Gap of an XYZ ferromagnet at its factorizing field on the ruby lattice 3.4.6.4

Spins ½ sit on the ruby lattice 3.4.6.4 (each site has 2 hexagon bonds and 2 triangle bonds). H sums a term h over the bonds: P + Q on hexagon bonds and 2P + 2Q on triangle bonds, where P projects on 3|↑↑⟩ − 5|↓↓⟩ and Q on the singlet. Bound the least nonzero level Δ in the limit of large tori.

All bounds are rounded outwards (lower ones down, upper ones up). The percentage width comes from the printed bounds.

In Pauli matrices, h = 1/2 − (8/17)XX′ − (1/34)YY′ − (2/17)(Z + Z′) on hexagon bonds and h = 1 − (16/17)XX′ − (1/17)YY′ − (4/17)(Z + Z′) on triangle bonds. The two uniform products of |↑⟩ ± (√15/5)|↓⟩ have zero energy, and overlap by 1/4 per site. This H also governs the second moments of a random circuit of Haar gates on sites of dimension 4.

Upper bounds. Call one ground state's spin 0 and the orthogonal spin 1. Then h on hexagon bonds gives 01 the energy 16/17 and 11 the energy 2/17, with amplitude −1/17 for 01 ↔ 10 and −√15/17 for 01 ↔ 11; h on triangle bonds gives 01 the energy 32/17 and 11 the energy 4/17, with amplitude −2/17 for 01 ↔ 10 and −2√15/17 for 01 ↔ 11. Waves of a few flips become orthogonal to both ground states on large tori. One flip spread evenly over all sites costs 2 × 15/17 + 2 × 30/17 = 90/17. The normalized uniform waves of one flip, two on hexagon bonds and two on triangle bonds have the matrix [[90/17,−2√15/17,−4√15/17], [−2√15/17,162/17,0], [−4√15/17,0,128/17]], whose lowest level gives Δ ≤ 4.93. Bloch waves of all configurations within 1, 2, 3 moves of one flip (18, 74, 329 per cell, 0.1 s) give 4.93, 4.65, 4.62, and 51.8% of the best one's weight is on single flips. Allowing up to 4 moves gains nothing in the first 3 digits.

Lower bounds come from H² ≥ γH. In H², products of disjoint bonds are ≥ 0, and adjacent ones obey {h,h′} ≥ −c(h + h′), with c set by the worse parity sector of three spins:
hexagon then hexagon, on ↑↑↑, ↓↓↑, ↓↑↓, ↑↓↓: h + h′ = [[18,−15,0,−15], [−15,42,−17,0], [0,−17,34,−17], [−15,0,−17,42]]/34, {h,h′} = [[81,−195,255,−195], [−195,425,−357,257], [255,−357,289,−357], [−195,257,−357,425]]/578, c = 4/17
hexagon then triangle, on ↑↑↑, ↓↓↑, ↓↑↓, ↑↓↓: h + h′ = [[27,−15,0,−30], [−15,59,−34,0], [0,−34,51,−17], [−30,0,−17,67]]/34, {h,h′} = [[81,−195,255,−195], [−195,425,−357,257], [255,−357,289,−357], [−195,257,−357,425]]/289, c = 4√2/17 ≤ 0.333
triangle then triangle, on ↑↑↑, ↓↓↑, ↓↑↓, ↑↓↓: h + h′ = [[18,−15,0,−15], [−15,42,−17,0], [0,−17,34,−17], [−15,0,−17,42]]/17, {h,h′} = [[162,−390,510,−390], [−390,850,−714,514], [510,−714,578,−714], [−390,514,−714,850]]/289, c = 8/17
Also h² = h on hexagon bonds and h² = 2h on triangle bonds. So the weakest bonds, the hexagon ones, are left with γ = 1 − 4 × 0.333 − 2 × 4/17 ≈ −0.80, which proves nothing.

Knabe's argument squares the star of bonds at each site, which counts each adjacent pair once and each h² twice. The star of 4 has gap ≥ 0.91. Then the weakest bonds, the triangle ones, are left with γ = 0.91 + 0.91 − 2 ≈ −0.18, which proves nothing.
The triangles of bonds have gap 52/17. Square each instead, correct the count of h², and pay c for the adjacent pairs left over. Then the weakest bonds, the hexagon ones, are left with γ = 1 − 4 × 0.333 − 2 × 4/17 ≈ −0.80, which proves nothing.

A semidefinite program instead splits H² − γH, sharing out its nearby products and each P and Q among clusters so that every cluster's operator is ≥ 0:
clusters added | shapes so far | unknown weights | Δ ≥ | seconds
three connected sites | 4 | 12 | fails (≈ −0.0096) | 0.02
a site with its neighbours and all their mutual bonds | 5 | 24 | 0.809 | 0.05
loops of 3, 4 and 6 sites | 7 | 36 | 1.91 | 0.08
all connected sets of 4 | 16 | 113 | 1.91 | 0.2
all connected sets of 5 | 42 | 484 | 1.99 | 1
Without the products of disjoint bonds, the last row would give 0.799.

So 1.99 ≤ Δ ≤ 4.62, a width of 57% of the upper bound.